A lower bound worked in full for HSBO, (4e, 4o)

The model geometry is planar Cs, with these bond lengths in Å: B–O 1.21; B–S 1.77; S–H 1.34. Angles: O–B–S 180°, H–S–B 94°. H is the Coulomb Hamiltonian of 4 electrons in the 4 natural orbitals of a ¹A′ CASSCF/cc-pVDZ solution, with 13 inner orbitals (11 a′, 2 a″) kept full.

Orbitals (Cs labels; main atomic weights):
1 (a″): π(B–O); O 2p 77%, B 2p 21%
2 (a′): in-plane π(B–O); O 2p 74%, B 2p 24%
3 (a′): in-plane π*(B–O); B 2p 64%, O 2p 22%, non-valence 12%
4 (a″): π*(B–O, B–S); B 2p 61%, O 2p 19%, non-valence 15%

With E_pq = Σ_σ a†_pσ a_qσ, and leaving out the constant energy of the nuclei and inner orbitals, H = Σ h_pq E_pq + ½ Σ (pq|rs)(E_pq E_rs − δ_qr E_ps). The integrals below, rounded to whole millihartrees (mEh), define this finite model, whose lower bounds say nothing about the continuum. Those not related to them by permutation symmetry are zero.
h₁₁ = −2269, h₂₂ = −2253, h₃₃ = −1537, h₄₄ = −1482, h₁₄ = −460, h₂₃ = 465
(11|11) = 637, (22|22) = 621, (33|33) = 553, (44|44) = 547, (11|22) = 573, (11|33) = 523, (11|44) = 563, (22|33) = 560, (22|44) = 517, (33|44) = 506
(12|12) = 28, (13|13) = 16, (14|14) = 164, (23|23) = 168, (24|24) = 16, (34|34) = 22
(11|14) = 173, (11|23) = −152, (12|13) = −11, (12|24) = 9, (12|34) = −21, (13|24) = −16, (13|34) = 6, (14|22) = 145, (14|23) = −135, (14|33) = 109, (14|44) = 120, (22|23) = −165, (23|33) = −117, (23|44) = −106, (24|34) = −5

Enclose its lowest singlet energy E by a trial state and a certificate short enough to check.

Energy bounds are rounded outwards (lower ones down, upper ones up), and floors on eigenvalues and the certificate's constant are rounded down. Gaps come from the printed energies.

The determinant Φ with occupations |2200⟩ has E₀ = 2h₁₁ + 2h₂₂ + (11|11) + (22|22) + 4(11|22) − 2(12|12) = −5550. These orthogonal functions have its spin:
E₃₂E₄₁Φ, with squared norm 4 and coupling to Φ −2(13|24) + 4(14|23) = −508
E₃₂²Φ/2, with coupling to Φ (23|23) = 168, lies −2h₂₂ + 2h₃₃ − (22|22) + (33|33) − 4(11|22) + 4(11|33) + 2(12|12) − 2(13|13) = 1188 above it
E₄₁²Φ/2, with coupling to Φ (14|14) = 164
E₃₁²E₄₂²Φ/4, with coupling to Φ 0
On Φ and these, H − E₀ has the lower triangle [0; −508, 6168; 168, −498, 1188; 164, −498, 0, 1284; 0, −508, 164, 168, 2592]. The coefficients 1, 0.06, −0.11, −0.1, 0.03 give E ≤ −5550 − 70.3372/1.0374 ≤ −5617.80. Full CI, which is numerically exact, gives E ≤ −5620.071, so the correlation energy E₀ − E is 70.071 mEh.

On 4 electrons, H is a sum over pairs of K = (h + h′)/3 + v, where h and h′ act on the pair's two electrons and v is their repulsion. A singlet has on average 3 singlet and 3 triplet pairs. Each costs at least K's lowest eigenvalue for its spin (the D condition). The normalized pair 11 has 2×(−2269)/3 + 637 = −875.7, and 12 has (−2269 − 2253)/3 + 573 ± 28. Here are K's blocks, as rounded lower triangles, each with a floor on its eigenvalues that was proved by exact elimination.
Singlet 11, 14, 22, 23, 33, 44: [−875.7; 27.8, −523.3; 28.0, 12.7, −881.0; −15.6, −37.0, −14.1, −535.3; 16.0, 8.5, 168.0, 53.7, −471.7; 164.0, −47.1, 16.0, −7.1, 22.0, −441.0] ≥ −956.0
Singlet 12, 13, 24, 34: [−906.3; −8.0, −729.7; 0.7, −156.0, −712.0; −151.0, −38.3, 44.0, −478.3] ≥ −955.9
Triplet 12, 13, 24, 34: [−962.3; 14.0, −761.7; 17.3, 114.0, −744.0; 119.0, 50.3, 54.0, −522.3] ≥ −992.6
Triplet 14, 23: [−851.3; −5.0, −871.3] ≥ −872.6
So E ≥ −3×956.0 − 3×992.6 = −5845.8, a gap of 322% of the correlation energy.

Holes give the Q condition. The full shell has the Fock elements F₁₁ = −2269 + 637 + 2×573 − 28 + 2×523 − 16 + 2×563 − 164 = 1478, F₂₂ = −2253 + 621 + 2×573 − 28 + 2×560 − 168 + 2×517 − 16 = 1456, F₃₃ = −1537 + 553 + 2×523 − 16 + 2×560 − 168 + 2×506 − 22 = 1988, F₄₄ = −1482 + 547 + 2×563 − 164 + 2×517 − 16 + 2×506 − 22 = 2035, F₁₄ = 326 and F₂₃ = −317, and the energy tr(h + F) = −584. Its 4 holes have −F for h and the same repulsion, and form 3 singlet and 3 triplet pairs.
Singlet 11, 14, 22, 23, 33, 44: [−348.3; 91.0, −444.0; 28.0, 12.7, −349.7; −15.6, −37.0, −83.9, −420.0; 16.0, 8.5, 168.0, −16.0, −772.3; 164.0, 16.0, 16.0, −7.1, 22.0, −809.7] ≥ −867.5
Singlet 12, 13, 24, 34: [−377.0; −57.3, −616.3; 45.3, −156.0, −630.7; −151.0, 6.3, −5.3, −813.0] ≥ −860.8
Triplet 12, 13, 24, 34: [−433.0; −35.3, −648.3; −27.3, 114.0, −662.7; 119.0, 5.7, 4.7, −857.0] ≥ −889.2
Triplet 14, 23: [−772.0; −5.0, −756.0] ≥ −773.5
So E ≥ −584 − 3×867.5 − 3×889.2 = −5854.1, a gap of 334%.

Subtracting squares first does better. Let γ_pq = ⟨E_pq⟩ and Γ_pq,rs = Σ_στ ⟨a†_pσ a†_qτ a_sτ a_rσ⟩ = Γ_qp,sr = Γ_rs,pq in a real state, so that ⟨H⟩ = Σ h_pq γ_pq + ½ Σ (pr|qs) Γ_pq,rs. ‖B‖² is ⟨B†B⟩ summed over any spin components, and P†_pq = a†_p↑a†_q↓ + a†_q↑a†_p↓ (one term if p = q).
s₁ = ‖E₁₄ − 0.58E₂₃ + 0.21E₄₁ − 0.21E₃₂‖² = 0.0441γ₁₁ + 0.0441γ₂₂ + 0.3364γ₃₃ + γ₄₄ + 1.0441Γ₁₄,₄₁ + 0.3805Γ₂₃,₃₂ + 0.42Γ₁₁,₄₄ − 0.6636Γ₁₂,₄₃ − 1.2482Γ₁₃,₄₂ + 0.2436Γ₂₂,₃₃
s₂ = ‖P†₁₁ + 0.25P†₂₂ + 0.14P†₄₄ + 0.05P†₃₃‖² = 1.0846 − γ₁₁ − 0.0625γ₂₂ − 0.0025γ₃₃ − 0.0196γ₄₄ + 0.5Γ₁₁,₁₁ + 0.03125Γ₂₂,₂₂ + 0.00125Γ₃₃,₃₃ + 0.0098Γ₄₄,₄₄ + 0.25Γ₁₁,₂₂ + 0.05Γ₁₁,₃₃ + 0.14Γ₁₁,₄₄ + 0.0125Γ₂₂,₃₃ + 0.035Γ₂₂,₄₄ + 0.007Γ₃₃,₄₄
s₃ = ‖P†₁₂ − 0.8P†₁₃ − 0.1P†₃₄‖² = 3.3 − 1.64γ₁₁ − γ₂₂ − 0.65γ₃₃ − 0.01γ₄₄ − 0.16γ₁₄ + 1.6γ₂₃ + Γ₁₂,₁₂ + Γ₁₂,₂₁ + 0.64Γ₁₃,₁₃ + 0.64Γ₁₃,₃₁ + 0.01Γ₃₄,₃₄ + 0.01Γ₃₄,₄₃ − 1.6Γ₁₂,₁₃ − 1.6Γ₁₂,₃₁ − 0.2Γ₁₂,₃₄ − 0.2Γ₁₂,₄₃ + 0.16Γ₁₃,₃₄ + 0.16Γ₁₃,₄₃
s₄ = ‖P†₁₄ + 0.97P†₁₁ − 0.37P†₂₃‖² = 3.2147 − 1.9409γ₁₁ − 0.1369γ₂₂ − 0.1369γ₃₃ − γ₄₄ − 1.94γ₁₄ + 0.47045Γ₁₁,₁₁ + Γ₁₄,₁₄ + Γ₁₄,₄₁ + 0.1369Γ₂₃,₂₃ + 0.1369Γ₂₃,₃₂ + 1.94Γ₁₁,₁₄ − 0.7178Γ₁₁,₂₃ − 0.74Γ₁₄,₂₃ − 0.74Γ₁₄,₃₂
s₅ = ‖P†₂₂ − 0.86P†₂₃ + 0.31P†₁₄‖² = 2.6714 − 0.0961γ₁₁ − 1.7396γ₂₂ − 0.7396γ₃₃ − 0.0961γ₄₄ + 1.72γ₂₃ + 0.0961Γ₁₄,₁₄ + 0.0961Γ₁₄,₄₁ + 0.5Γ₂₂,₂₂ + 0.7396Γ₂₃,₂₃ + 0.7396Γ₂₃,₃₂ + 0.62Γ₁₄,₂₂ − 0.5332Γ₁₄,₂₃ − 0.5332Γ₁₄,₃₂ − 1.72Γ₂₂,₂₃
s₆ = ‖E₂₃ + 0.21E₄₄ + 0.13E₃₂ − 0.13E₄₁‖² = 0.0169γ₁₁ + 0.0169γ₂₂ + γ₃₃ + 0.0441γ₄₄ − 0.0546γ₁₄ + 0.0169Γ₁₄,₄₁ + 1.0169Γ₂₃,₃₂ + 0.0441Γ₄₄,₄₄ − 0.26Γ₁₂,₄₃ − 0.0338Γ₁₃,₄₂ − 0.0546Γ₁₄,₄₄ + 0.26Γ₂₂,₃₃ + 0.4746Γ₂₄,₃₄
s₇ = ‖P†₁₃ + 0.78P†₁₂ − 0.13P†₃₄‖² = 3.2506 − 1.6084γ₁₁ − 0.6084γ₂₂ − 1.0169γ₃₃ − 0.0169γ₄₄ + 0.26γ₁₄ − 1.56γ₂₃ + 0.6084Γ₁₂,₁₂ + 0.6084Γ₁₂,₂₁ + Γ₁₃,₁₃ + Γ₁₃,₃₁ + 0.0169Γ₃₄,₃₄ + 0.0169Γ₃₄,₄₃ + 1.56Γ₁₂,₁₃ + 1.56Γ₁₂,₃₁ − 0.2028Γ₁₂,₃₄ − 0.2028Γ₁₂,₄₃ − 0.26Γ₁₃,₃₄ − 0.26Γ₁₃,₄₃
s₈ = ‖E₂₄ − 0.83E₃₄ + 0.58E₂₁‖² = 0.3364γ₁₁ + 1.6889γ₄₄ + 1.16γ₁₄ + 0.3364Γ₁₂,₂₁ + Γ₂₄,₄₂ + 0.6889Γ₃₄,₄₃ + 1.16Γ₁₂,₂₄ − 0.9628Γ₁₃,₂₄ − 1.66Γ₂₄,₄₃
s₉ = ‖P†₂₂ − 0.25P†₁₁ + 0.13P†₃₃‖² = 1.0794 − 0.0625γ₁₁ − γ₂₂ − 0.0169γ₃₃ + 0.03125Γ₁₁,₁₁ + 0.5Γ₂₂,₂₂ + 0.00845Γ₃₃,₃₃ − 0.25Γ₁₁,₂₂ − 0.0325Γ₁₁,₃₃ + 0.13Γ₂₂,₃₃
s₁₀ = ‖E₂₄ − 0.8E₂₁ + 0.64E₃₄‖² = 0.64γ₁₁ + 1.4096γ₄₄ − 1.6γ₁₄ + 0.64Γ₁₂,₂₁ + Γ₂₄,₄₂ + 0.4096Γ₃₄,₄₃ − 1.6Γ₁₂,₂₄ − 1.024Γ₁₃,₂₄ + 1.28Γ₂₄,₄₃

In ⟨H⟩ − 270s₁ − 210s₂ − 47s₃ − 30.3s₄ − 29s₅ − 193s₆ − 34s₇ − 53.8s₈ − 105.3s₉ − 24.8s₁₀, these coefficients change:
constant: −1.0846×210 − 3.3×47 − 3.2147×30.3 − 2.6714×29 − 3.2506×34 − 1.0794×105.3 ≥ −781.93
γ₁₁: −2269 − 0.0441×270 + 210 + 1.64×47 + 1.9409×30.3 + 0.0961×29 − 0.0169×193 + 1.6084×34 − 0.3364×53.8 + 0.0625×105.3 − 0.64×24.8 ≈ −1908.2
γ₂₂: −2253 − 0.0441×270 + 0.0625×210 + 47 + 0.1369×30.3 + 1.7396×29 − 0.0169×193 + 0.6084×34 + 105.3 ≈ −2027.46
γ₃₃: −1537 − 0.3364×270 + 0.0025×210 + 0.65×47 + 0.1369×30.3 + 0.7396×29 − 193 + 1.0169×34 + 0.0169×105.3 ≈ −1727.8
γ₄₄: −1482 − 270 + 0.0196×210 + 0.01×47 + 30.3 + 0.0961×29 − 0.0441×193 + 0.0169×34 − 1.6889×53.8 − 1.4096×24.8 ≈ −1848.08
γ₁₄: −920 + 0.16×47 + 1.94×30.3 + 0.0546×193 − 0.26×34 − 1.16×53.8 + 1.6×24.8 ≈ −874.73
γ₂₃: 930 − 1.6×47 − 1.72×29 + 1.56×34 = 857.96
Γ₁₁,₁₁: 318.5 − 0.5×210 − 0.47045×30.3 − 0.03125×105.3 ≈ 195.95
Γ₁₂,₁₂: 573 − 47 − 0.6084×34 ≈ 505.31
Γ₁₂,₂₁: 28 − 47 − 0.6084×34 − 0.3364×53.8 − 0.64×24.8 ≈ −73.66
Γ₁₃,₁₃: 523 − 0.64×47 − 34 = 458.92
Γ₁₃,₃₁: 16 − 0.64×47 − 34 = −48.08
Γ₁₄,₁₄: 563 − 30.3 − 0.0961×29 ≈ 529.91
Γ₁₄,₄₁: 164 − 1.0441×270 − 30.3 − 0.0961×29 − 0.0169×193 ≈ −154.26
Γ₂₂,₂₂: 310.5 − 0.03125×210 − 0.5×29 − 0.5×105.3 ≈ 236.79
Γ₂₃,₂₃: 560 − 0.1369×30.3 − 0.7396×29 ≈ 534.4
Γ₂₃,₃₂: 168 − 0.3805×270 − 0.1369×30.3 − 0.7396×29 − 1.0169×193 ≈ −156.59
Γ₂₄,₄₂: 16 − 53.8 − 24.8 = −62.6
Γ₃₃,₃₃: 276.5 − 0.00125×210 − 0.00845×105.3 ≈ 275.35
Γ₃₄,₃₄: 506 − 0.01×47 − 0.0169×34 ≈ 504.96
Γ₃₄,₄₃: 22 − 0.01×47 − 0.0169×34 − 0.6889×53.8 − 0.4096×24.8 ≈ −26.27
Γ₄₄,₄₄: 273.5 − 0.0098×210 − 0.0441×193 ≈ 262.93
Γ₁₁,₁₄: 346 − 1.94×30.3 ≈ 287.22
Γ₁₁,₂₂: 28 − 0.25×210 + 0.25×105.3 ≈ 1.83
Γ₁₁,₂₃: −22 + 0.7178×30.3 ≈ −0.25
Γ₁₁,₃₃: 16 − 0.05×210 + 0.0325×105.3 ≈ 8.92
Γ₁₁,₄₄: 164 − 0.42×270 − 0.14×210 = 21.2
Γ₁₂,₁₃: −304 + 1.6×47 − 1.56×34 = −281.84
Γ₁₂,₂₄: 18 − 1.16×53.8 + 1.6×24.8 ≈ −4.73
Γ₁₂,₃₁: −22 + 1.6×47 − 1.56×34 = 0.16
Γ₁₂,₃₄: −32 + 0.2×47 + 0.2028×34 ≈ −15.7
Γ₁₂,₄₃: −270 + 0.6636×270 + 0.2×47 + 0.26×193 + 0.2028×34 ≈ −24.35
Γ₁₃,₂₄: −42 + 0.9628×53.8 + 1.024×24.8 ≈ 35.19
Γ₁₃,₃₄: 12 − 0.16×47 + 0.26×34 = 13.32
Γ₁₃,₄₂: −270 + 1.2482×270 + 0.0338×193 ≈ 73.54
Γ₁₃,₄₃: 218 − 0.16×47 + 0.26×34 = 219.32
Γ₁₄,₂₂: 18 − 0.62×29 = 0.02
Γ₁₄,₂₃: −42 + 0.74×30.3 + 0.5332×29 ≈ −4.12
Γ₁₄,₃₂: −32 + 0.74×30.3 + 0.5332×29 ≈ 5.88
Γ₁₄,₄₄: 240 + 0.0546×193 ≈ 250.54
Γ₂₂,₂₃: −330 + 1.72×29 = −280.12
Γ₂₂,₃₃: 168 − 0.2436×270 − 0.0125×210 − 0.26×193 − 0.13×105.3 ≈ 35.73
Γ₂₂,₄₄: 16 − 0.035×210 = 8.65
Γ₂₄,₃₄: −212 − 0.4746×193 ≈ −303.6
Γ₂₄,₄₃: −10 + 1.66×53.8 − 1.28×24.8 ≈ 47.56
Γ₃₃,₄₄: 22 − 0.007×210 = 20.53
Sharing each, unrounded, among its equal moments gives new integrals, and a new K.
Singlet 11, 14, 22, 23, 33, 44: [−880.22; −3.08, −876.44; 1.83, 0.01, −878.07; −0.18, 0.88, 4.15, −873.94; 8.92, 8.49, 35.73, 36.76, −601.17; 21.20, −29.02, 8.65, −7.07, 20.53, −706.20] ≥ −882.94
Singlet 12, 13, 24, 34: [−880.23; 2.15, −801.16; −3.15, 54.37, −837.45; −20.03, −29.47, 14.98, −713.27] ≥ −882.73
Triplet 12, 13, 24, 34: [−732.92; 1.99, −705.00; −1.58, −19.17, −712.25; 4.32, 42.79, −32.59, −660.74] ≥ −733.30
Triplet 14, 23: [−567.92; −5.00, −560.76] ≥ −570.50
So E ≥ −781.93 − 3×882.94 − 3×733.30 = −5630.65, a gap of 15%, and with the short trial state −5630.65 ≤ E ≤ −5617.80.

What each square buys, with the weights optimized afresh each time:
square | E ≥ with those up to it | E ≥ with all but it
s₁ | −5729.7 | −5774.4
s₂ | −5715.6 | −5696.0
s₃ | −5688.9 | −5665.2
s₄ | −5683.9 | −5650.7
s₅ | −5668.4 | −5650.7
s₆ | −5650.3 | −5657.7
s₇ | −5647.0 | −5647.8
s₈ | −5643.6 | −5647.0
s₉ | −5639.8 | −5643.6
s₁₀ | −5630.0 | −5639.8

A semidefinite program over all squares of aa, a†a† and a†a (DQG) certifies −5621.739 (a gap of 2.4%, in 0.03 s). Adding T1 and T2′, the sums of two squares of cubic operators whose three-electron terms cancel, gives −5620.512 (a gap of 0.63%, in 0.07 s).